Band minimum with Rashba spin–orbit coupling and a Zeeman term, in a rectangular lattice with plane group pm

A spin-½ particle in the infinite plane has H = p² + 0.3 p₁σy − 0.3 p₂σx + 0.05 σz + V, where p₁ and p₂ are the components of −i∇ along ∇x and across it (on the side of ∇y), and

V = 0.5 C₁ + 0.4 C₂ + 0.6 C₃
C₁ = cos x
C₂ = cos y
C₃ = cos x sin y

The coordinates are the phases bᵢ·r of the cell's reciprocal basis, so ∇² = ∂x² + 2∂y², with energies in units of ħ²b₁²/2m. Reciprocal vectors G = (h, j) have integer entries, and |G|² = h² + 2j². Bound its least energy E₁ over all Bloch vectors. Γ is the point k = 0.

Bounds are rounded outwards (lower ones down, upper ones up), and squared distances are rounded up. Percentages come from the printed numbers.

Term by term V ≥ −(0.5×1 + 0.4×1 + 0.6×1) = −1.5, and subdividing the cell proves V ≥ v = −1.23. First bound E₀, the least energy of p² + V, whose eigenfunction is positive and so fully symmetric.

function | t = p² | mean square
f₁ = 1 | 0 | 1
f₂ = cos x | 1 | 1/2
f₃ = cos y | 2 | 1/2
f₄ = sin y | 2 | 1/2
f₅ = cos x cos y | 3 | 1/4
f₆ = cos x sin y | 3 | 1/4
f₇ = cos 2x | 4 | 1/2
f₈ = cos 2x sin y | 6 | 1/4

C₁f₁ = f₂
C₂f₁ = f₃
C₃f₁ = f₆
Vf₁ = 0.5 f₂ + 0.4 f₃ + 0.6 f₆
C₁f₂ = (1/2) f₁ + (1/2) f₇
C₂f₂ = f₅
C₃f₂ = (1/2) f₄ + (1/2) f₈
Vf₂ = 0.25 f₁ + 0.3 f₄ + 0.4 f₅ + 0.25 f₇ + 0.3 f₈

Orthogonal to f₁ and f₂, p² + V ≥ t + v ≥ 2 − 1.23 = 0.77. So E = −0.24 is a lower bound if the Schur complement of p² + V − E on f₁ and f₂ is nonnegative. Each other function lowers that by at most the product of its couplings over t + v − E, which leaves [[a, b], [b, c]], with
a = 0.24 − 0.08/1.01 − 0.09/2.01 ≥ 0.116
c = 0.62 − 0.045/1.01 − 0.04/2.01 − 0.03125/3.01 − 0.0225/5.01 ≥ 0.5406
b = 0.25
As a > 0 and ac ≥ b², E₀ ≥ −0.24. From above, f₁ + u f₂ has energy (0.5 u + 0.5 u²)/(1 + 0.5 u²), and u = −0.45 gives E₀ ≤ −0.112. More functions give −0.18767 ≤ E₀ ≤ −0.18766.

Without V the least energy is min [p² − √(0.09 p² + 0.0025)] = −0.05, so E₁ ≥ −1.2800. Multiplying the minimizing spinor plane wave by that eigenfunction gives E₁ ≤ E₀ − 0.05 ≤ −0.2376. Completing squares, H = (p₁ + 0.15σy)² + (p₂ − 0.15σx)² − 0.045 + 0.05σz + V. A gauge field, even a matrix one, can't bring the kinetic energy below that of the spinor's modulus, so this diamagnetic inequality gives E₁ ≥ E₀ − 0.045 − 0.05 ≥ −0.2827. Or give a share s of p² to the spin terms and the rest to V, and add the two parts' least energies. These rows include the best of s = 0.1, 0.2, …, 0.9:

s | spin part ≥ | lattice part ≥ | E₁ ≥
0.1 | −0.2278 | −0.2068 | −0.4346
0.3 | −0.0834 | −0.2585 | −0.3419
0.5 | −0.0589 | −0.3404 | −0.3993

V's symmetries, with the spin turned to match and time reversed for each reflection, leave 1/2 of the zone, a quadrilateral with corners X = (1/2, 0), X′ = (−1/2, 0), S = (1/2, 1/2) and S′ = (−1/2, 1/2). Keep 86 spinor waves, and use H ≥ p² − 0.3 |p| − 1.28 on the rest, with |p| ≥ |G| − max |k|, in a Schur complement at energy 0.8, to get a lower matrix. Cut the domain into cells, and let μ be the lower matrix's least eigenvalue at k, which is at most the lowest band there. For any point c, μ − |k − c|² is concave in k, so its least value at the corners bounds the whole cell. With rounded entries, eight triangles give E₁ ≥ −0.2930:

corners | μ there | c | squared distance to c | least difference
(0, 0), X′, (−1/4, 1/8) | −0.2484, −0.1962, −0.2198 | (−0.2, 0) | 0.0400, 0.0900, 0.0338 | −0.2884
(0, 0), (−1/4, 1/8), (0, 1/4) | −0.2484, −0.2198, −0.1949 | (−0.06, 0.07) | 0.0134, 0.0422, 0.0684 | −0.2633
(0, 1/4), X′, S′ | −0.1949, −0.1962, 0.0330 | (−0.26, 0.14) | 0.0918, 0.0968, 0.3168 | −0.2930
(0, 1/4), S, S′ | −0.1949, 0.0330, 0.0330 | (0, 0.4) | 0.0450, 0.2700, 0.2700 | −0.2399
(1/4, 1/8), (0, 0), (0, 1/4) | −0.2203, −0.2484, −0.1949 | (0.06, 0.07) | 0.0422, 0.0134, 0.0684 | −0.2633
X, (0, 0), (1/4, 1/8) | −0.1962, −0.2484, −0.2203 | (0.2, 0) | 0.0900, 0.0400, 0.0338 | −0.2884
X, (1/2, 1/4), (0, 1/4) | −0.1962, −0.1386, −0.1949 | (0.25, 0.12) | 0.0913, 0.0963, 0.0963 | −0.2912
(1/2, 1/4), S, (0, 1/4) | −0.1386, 0.0330, −0.1949 | (0.19, 0.25) | 0.0961, 0.2211, 0.0361 | −0.2347

Ritz's value at about (0.004, 0), found by the bisection below, gives E₁ ≤ −0.248372. The slack is the distance to the best upper bound, as a share of E₀ − E₁ ≈ 0.0607. Now bisect the worst cell repeatedly, each half keeping its parent's bound if that is better. Here the corner values and distances aren't rounded.

method | E₁ ≥ | slack | time
diamagnetic | −0.2827 | 57% | –
sharing, s = 0.3 | −0.3419 | 154% | –
two triangles | −0.4828 | 386% | 17 ms
eight triangles | −0.2896 | 68% | 0.1 s
30 triangles | −0.2498 | 2.4% | 0.4 s
120 triangles | −0.248374 | 0.0033% | 1.0 s

So −0.248374 ≤ E₁ ≤ −0.248372. At Γ the band is at least −0.248370, so the minimum isn't there. The spin terms gain between 1.21 and 1.22 times what they do without V. At other couplings:

spin–orbit terms times | E₀ − E₁ | without V | a near-best k
0.5 | [0.0525, 0.0526] | 0.0500 | (0, 0)
1 | [0.0607, 0.0608] | 0.0500 | (0.004, 0)
1.5 | [0.0831, 0.0833] | 0.0630 | (0.03, 0.13)